A Robin wall in a quadratic-plus-cubic potential

(a) A particle on x > 0, with ψ′(0) = ψ(0), has H = −d²/dx² + V with V = 2x³ − x²/2 (ħ²/2m = 1). Enclose its lowest energy E₀.
(b) As in (a), with V = 2x³ − x².
(c) As in (a), with V = 2x³ − 2x².

Bounds are rounded outwards (lower ones down, upper ones up). Gaps and percentages come from the rounded numbers as printed.

(a) The energy is ∫(ψ′² + Vψ²) + ψ(0)². Completing the square with any W gives ∫((ψ′ + Wψ)² + Uψ²), with U = V + W′ − W², plus a boundary term. The boundary term is (W(0) + 1)ψ(0)², so W(0) = −1 gives E₀ ≥ inf U.

With W = ax − 1, inf U is largest near a = 2.38. For W = 7x/3 − 1, U = 2x³ − x²/2 + 7/3 − (49x²/9 − 14x/3 + 1), and
  U − 4/3 = 2x³ − 107x²/18 + 14x/3 = 2x(x − 3/2)² + x²/18 + x/6 ≥ 0
so E₀ ≥ 4/3 > 1.33.

With W = ax/(x + 2) − 1, inf U is largest near a = 5.54. For W = 6x/(x + 2) − 1, U = 2x³ − x²/2 + 12/(x + 2)² − (5x − 2)²/(x + 2)², and
  (x + 2)²(U − 5/3) = 2x⁵ + 15x⁴/2 + 6x³ − 86x²/3 + 40x/3 + 4/3 = (x − 5/6)²(2x³ + 65x²/6 + 68x/3 + 343/216) + 155x/648 + 1793/7776 ≥ 0
so E₀ ≥ 5/3 > 1.66.

Upper bound. In this form of the energy a trial state needs no condition at 0. Take ψ = (1 + 4x)φ with φ = e^(−2x), so that ψ′/φ = 2 − 8x. Averaging over the normalized φ², ⟨xⁿ⁺¹⟩/⟨xⁿ⟩ = (n + 1)/4, so ⟨x⟩ = 1/4, ⟨x²⟩ = 1/8, ⟨x³⟩ = 3/32, ⟨x⁴⟩ = 3/32 and ⟨x⁵⟩ = 15/128. Then
  norm = ⟨16x² + 8x + 1⟩ = 2 + 2 + 1 = 5
  kinetic = ⟨64x² − 32x + 4⟩ = 8 − 8 + 4 = 4
  potential = ⟨32x⁵ + 8x⁴ − 2x³ − x²/2⟩ = 15/4 + 3/4 − 3/16 − 1/16 = 17/4
Also ψ(0)²/∫φ² = 4, so E₀ ≤ (4 + 17/4 + 4)/5 = 49/20 = 2.45.

Take ψ = (1 + 4x + 10x²)φ with φ = e^(−3x), so that ψ′/φ = −30x² + 8x + 1. Averaging over the normalized φ², ⟨xⁿ⁺¹⟩/⟨xⁿ⟩ = (n + 1)/6, so ⟨x⟩ = 1/6, ⟨x²⟩ = 1/18, ⟨x³⟩ = 1/36, ⟨x⁴⟩ = 1/54, ⟨x⁵⟩ = 5/324, ⟨x⁶⟩ = 5/324 and ⟨x⁷⟩ = 35/1944. Then
  norm = ⟨100x⁴ + 80x³ + 36x² + 8x + 1⟩ = 50/27 + 20/9 + 2 + 4/3 + 1 = 227/27
  kinetic = ⟨900x⁴ − 480x³ + 4x² + 16x + 1⟩ = 50/3 − 40/3 + 2/9 + 8/3 + 1 = 65/9
  potential = ⟨200x⁷ + 110x⁶ + 32x⁵ − 2x⁴ − 2x³ − x²/2⟩ = 875/243 + 275/162 + 40/81 − 1/27 − 1/18 − 1/36 = 5513/972
Also ψ(0)²/∫φ² = 6, so E₀ ≤ (65/9 + 5513/972 + 6)/(227/27) = 18365/8172 < 2.25.

So 1.66 ≤ E₀ ≤ 2.25, a gap of 27% of the zero-point energy (2.17). Numerically (uncertified) E₀ ≈ 2.162. On the same scale the lower bounds 1.33 and 1.66 miss it by 38% and 23%, and the upper bounds 2.45 and 2.25 by 13% and 4.1%.

(b) The boundary term is (W(0) + 1)ψ(0)², so W(0) = −1 gives E₀ ≥ inf U.

With W = ax − 1, inf U is largest near a = 2.23. For W = 11x/5 − 1, U = 2x³ − x² + 11/5 − (121x²/25 − 22x/5 + 1), and
  U − 6/5 = 2x³ − 146x²/25 + 22x/5 = 2x(x − 73/50)² + 171x/1250 ≥ 0
so E₀ ≥ 6/5 = 1.2.

With W = ax/(x + 2) − 1, inf U is largest near a = 5.14. For W = 5x/(x + 2) − 1, U = 2x³ − x² + 10/(x + 2)² − 4(2x − 1)²/(x + 2)², and
  (x + 2)²(U − 17/12) = 2x⁵ + 7x⁴ + 4x³ − 257x²/12 + 31x/3 + 1/3 = (x − 4/5)²(2x³ + 7175x²/768 + 1675x/96 + 25/48) + 3293x⁴/3840 + 11x³/50 ≥ 0
so E₀ ≥ 17/12 > 1.41.

Upper bound. Take ψ = (1 + 4x)φ with φ = e^(−2x), so that ψ′/φ = 2 − 8x. Averaging over the normalized φ², ⟨xⁿ⁺¹⟩/⟨xⁿ⟩ = (n + 1)/4, so ⟨x⟩ = 1/4, ⟨x²⟩ = 1/8, ⟨x³⟩ = 3/32 and ⟨x⁵⟩ = 15/128. Then
  norm = ⟨16x² + 8x + 1⟩ = 2 + 2 + 1 = 5
  kinetic = ⟨64x² − 32x + 4⟩ = 8 − 8 + 4 = 4
  potential = ⟨32x⁵ − 6x³ − x²⟩ = 15/4 − 9/16 − 1/8 = 49/16
Also ψ(0)²/∫φ² = 4, so E₀ ≤ (4 + 49/16 + 4)/5 = 177/80 < 2.22.

Take ψ = (1 + 3x + 12x²)φ with φ = e^(−3x), so that ψ′/φ = 15x − 36x². Averaging over the normalized φ², ⟨xⁿ⁺¹⟩/⟨xⁿ⟩ = (n + 1)/6, so ⟨x⟩ = 1/6, ⟨x²⟩ = 1/18, ⟨x³⟩ = 1/36, ⟨x⁴⟩ = 1/54, ⟨x⁵⟩ = 5/324 and ⟨x⁷⟩ = 35/1944. Then
  norm = ⟨144x⁴ + 72x³ + 33x² + 6x + 1⟩ = 8/3 + 2 + 11/6 + 1 + 1 = 17/2
  kinetic = ⟨1296x⁴ − 1080x³ + 225x²⟩ = 24 − 30 + 25/2 = 13/2
  potential = ⟨288x⁷ − 6x⁵ − 21x⁴ − 4x³ − x²⟩ = 140/27 − 5/54 − 7/18 − 1/9 − 1/18 = 245/54
Also ψ(0)²/∫φ² = 6, so E₀ ≤ (13/2 + 245/54 + 6)/(17/2) = 920/459 < 2.01.

So 1.41 ≤ E₀ ≤ 2.01, a gap of 31% of the zero-point energy (1.95). Numerically (uncertified) E₀ ≈ 1.916. On the same scale the lower bounds 1.20 and 1.41 miss it by 37% and 26%, and the upper bounds 2.22 and 2.01 by 16% and 4.8%.

(c) The boundary term is (W(0) + 1)ψ(0)², so W(0) = −1 gives E₀ ≥ inf U.

With W = ax − 1, inf U is largest near a = 1.86. For W = 9x/5 − 1, U = 2x³ − 2x² + 9/5 − (81x²/25 − 18x/5 + 1), and
  U − 4/5 = 2x³ − 131x²/25 + 18x/5 = 2x(x − 131/100)² + 839x/5000 ≥ 0
so E₀ ≥ 4/5 = 0.8.

Upper bound. Take ψ = (1 + 4x)φ with φ = e^(−2x), so that ψ′/φ = 2 − 8x. Averaging over the normalized φ², ⟨xⁿ⁺¹⟩/⟨xⁿ⟩ = (n + 1)/4, so ⟨x⟩ = 1/4, ⟨x²⟩ = 1/8, ⟨x³⟩ = 3/32, ⟨x⁴⟩ = 3/32 and ⟨x⁵⟩ = 15/128. Then
  norm = ⟨16x² + 8x + 1⟩ = 2 + 2 + 1 = 5
  kinetic = ⟨64x² − 32x + 4⟩ = 8 − 8 + 4 = 4
  potential = ⟨32x⁵ − 16x⁴ − 14x³ − 2x²⟩ = 15/4 − 3/2 − 21/16 − 1/4 = 11/16
Also ψ(0)²/∫φ² = 4, so E₀ ≤ (4 + 11/16 + 4)/5 = 139/80 < 1.74.

Take ψ = (1 + 3x + 19x²/2)φ with φ = e^(−5x/2), so that ψ′/φ = −95x²/4 + 23x/2 + 1/2. Averaging over the normalized φ², ⟨xⁿ⁺¹⟩/⟨xⁿ⟩ = (n + 1)/5, so ⟨x⟩ = 1/5, ⟨x²⟩ = 2/25, ⟨x³⟩ = 6/125, ⟨x⁴⟩ = 24/625, ⟨x⁵⟩ = 24/625, ⟨x⁶⟩ = 144/3125 and ⟨x⁷⟩ = 1008/15625. Then
  norm = ⟨361x⁴/4 + 57x³ + 28x² + 6x + 1⟩ = 2166/625 + 342/125 + 56/25 + 6/5 + 1 = 6651/625
  kinetic = ⟨9025x⁴/16 − 2185x³/4 + 217x²/2 + 23x/2 + 1/4⟩ = 1083/50 − 1311/50 + 217/25 + 23/10 + 1/4 = 667/100
  potential = ⟨361x⁷/2 − 133x⁶/2 − 58x⁵ − 44x⁴ − 10x³ − 2x²⟩ = 181944/15625 − 9576/3125 − 1392/625 − 1056/625 − 12/25 − 4/25 = 62864/15625
Also ψ(0)²/∫φ² = 5, so E₀ ≤ (667/100 + 62864/15625 + 5)/(6651/625) < 1.48.

So 0.80 ≤ E₀ ≤ 1.48, a gap of 42% of the zero-point energy (1.63). Numerically (uncertified) E₀ ≈ 1.332. On the same scale the lower bound misses it by 33%, and the upper bounds 1.74 and 1.48 by 25% and 9.1%.